Relaxation of a shock in a biased exclusion process with up to 3 particles a site

A particle hops from a site with a to a neighbour with b at rate u(a)v(b) times 3/4 to the right and 1/4 to the left, where u(1…3) = 1, 1, 2 and v(0…2) = 2, 1, 1. Detailed balance makes minus the generator similar to a symmetric H = Σhᵢ on the infinite chain. Bound Δ, the infimum of its positive spectrum over finite changes to the empty chain, the full chain and the kink that is empty on the left and full on the right.

All bounds are rounded outwards (lower ones down, upper ones up). The percentage width comes from the printed bounds, as does the percentage after “more than”, which is rounded up.

By occupations, minus the generator has these nonzero blocks on one bond:
01 10 (and 1 more with this spectrum): [[1,−1], [−3,3]]/2, eigenvalues 0, 2
02 11 20 (and 1 more with this spectrum): [[2,−2,0], [−3,4,−1], [0,−6,6]]/4, eigenvalues 0, 1, 2
03 12 21 30: [[4,−4,0,0], [−3,4,−1,0], [0,−3,4,−1], [0,0,−12,12]]/4, characteristic polynomial x(16x³ − 96x² + 165x − 76), eigenvalues 0, 0.740, 1.93, 3.33
The largest eigenvalue of any block is at most 17/5. The slowest blocks on two bonds are
001 010 100 (and 1 more with this spectrum): [[1,−1,0], [−3,4,−1], [0,−3,3]]/2, characteristic polynomial x(4x² − 16x + 13), eigenvalues 0, (4 − √3)/2, (4 + √3)/2
002 011 020 101 110 200 (and 1 more with this spectrum): [[2,−2,0,0,0,0], [−3,6,−1,−2,0,0], [0,−6,8,0,−2,0], [0,−6,0,8,−2,0], [0,0,−3,−6,10,−1], [0,0,0,0,−6,6]]/4, characteristic polynomial x(x − 2)(8x² − 24x + 13)(8x² − 40x + 39), eigenvalues 0, (6 − √10)/4, (10 − √22)/4, 2, (6 + √10)/4, …
3 particles (and 1 more with this spectrum): eigenvalues 0, 0.586, 1.17, 1.53, 2, …
4 particles (and 1 more with this spectrum): eigenvalues 0, 0.621, 1.20, 1.42, 1.74, …

Upper bounds. A lone particle or hole has the band w(1 − (√3/2)cos k), with w = 2, so Δ ≤ 0.2680. A kink's sector has exactly one zero mode, so by min–max the second level of any truncation is at least Δ. The configurations …0033…, …001233…, …0010233…, …002133…, …0013233… give [[4,−4,0,0,0], [−3,8,−2,−1,−2], [0,−6,12,0,0], [0,−3,0,8,0], [0,−6,0,0,12]]/4, whose lowest level is about 0.287 and whose second is at most 1.63. A droplet, a few particles in the empty chain or holes in the full one, has no zero mode, so its first level counts. It is taken up to translation, at k = 0. Keeping more and more configurations, and leaving out sectors that repeat a last bound:
sector of | configurations kept | Δ ≤ | seconds, including any abandoned larger truncations
…0033… | 5, 22, 198 | 1.63, 0.881, 0.440 | 0.7
…00133… | 7, 27, 232 | 1.51, 0.917, 0.446 | 0.7
…00200… | 3, 5, 9, 15, 31 | 0.806, 0.590, 0.516, 0.503, 0.501 | 0.04
…00300… | 6, 15, 45, 120, 496 | 1.24, 0.851, 0.717, 0.697, 0.695 | 1
…003100… | 10, 31, 122, 441 | 1.66, 1.13, 0.910, 0.864 | 1

Lower bounds. Let εₘ be the least nonzero level of m consecutive terms with open ends. Terms more than 1 apart commute, so their products are ≥ 0, and ‖h‖ ≤ 17/5. Squaring the block and adding its translates, as Knabe did, then gives Δ ≥ (mεₘ − 17/5)/(m − 1), which no length below makes positive. More flexibly, a semidefinite program makes Σᵢⱼhᵢhⱼ/(m − |i − j|) − γΣhᵢ/m + Y⊗1 − 1⊗Y ≥ 0 on the block, where Y acts on the excited states of m − 1 terms, within each class of strings that they connect. Over all translates Y cancels and only distant products are missing, so H² ≥ γH and Δ ≥ γ.
m | largest matrix | εₘ ≥ | particles in it | unknowns in Y | γ | seconds
2 | 12 | 0.5859 | 3 | 14 | 0.235 | 0.05
3 | 44 | 0.4570 | 6 | 258 | 0.244 | 0.2
4 | 155 | 0.3927 | 6 | 3918 | 0.246 | 16
5 | 580 | 0.3471 | 9 | – | not run | 2

What mattered at m = 3. Each version of that inequality is limited by a worst block state (uncertified), whose products at distance 0, 1, … add up to about the best γ, in units of its energy. With Y = 0 it has 27.4, 45.2, 27.4% of its energy on successive terms (averaged over degenerate states), whereas Y forces equal shares.
version | % of its energy in the leading parts of h, by particles n on the bond | products by distance | γ
Y = 0 | n = 3: 26, n = 1: 19, n = 5: 19, n = 2: 18, the rest: 18 | 1.3943, −1.3259, 0.0002 | 0.0685
no products beyond distance 1 | n = 1: 28, n = 5: 28, n = 3: 20, n = 2: 12, the rest: 12 | 1.580, −1.340 | 0.240
full | n = 1: 30, n = 5: 30, n = 3: 18, n = 2: 11, the rest: 11 | 1.619, −1.376, 0.001 | 0.244

So 0.246 ≤ Δ ≤ 0.2680, a width of 8.2% of the upper bound. No kink or droplet has a positive level more than 8.3% below the lower of the lone particle's and hole's bands.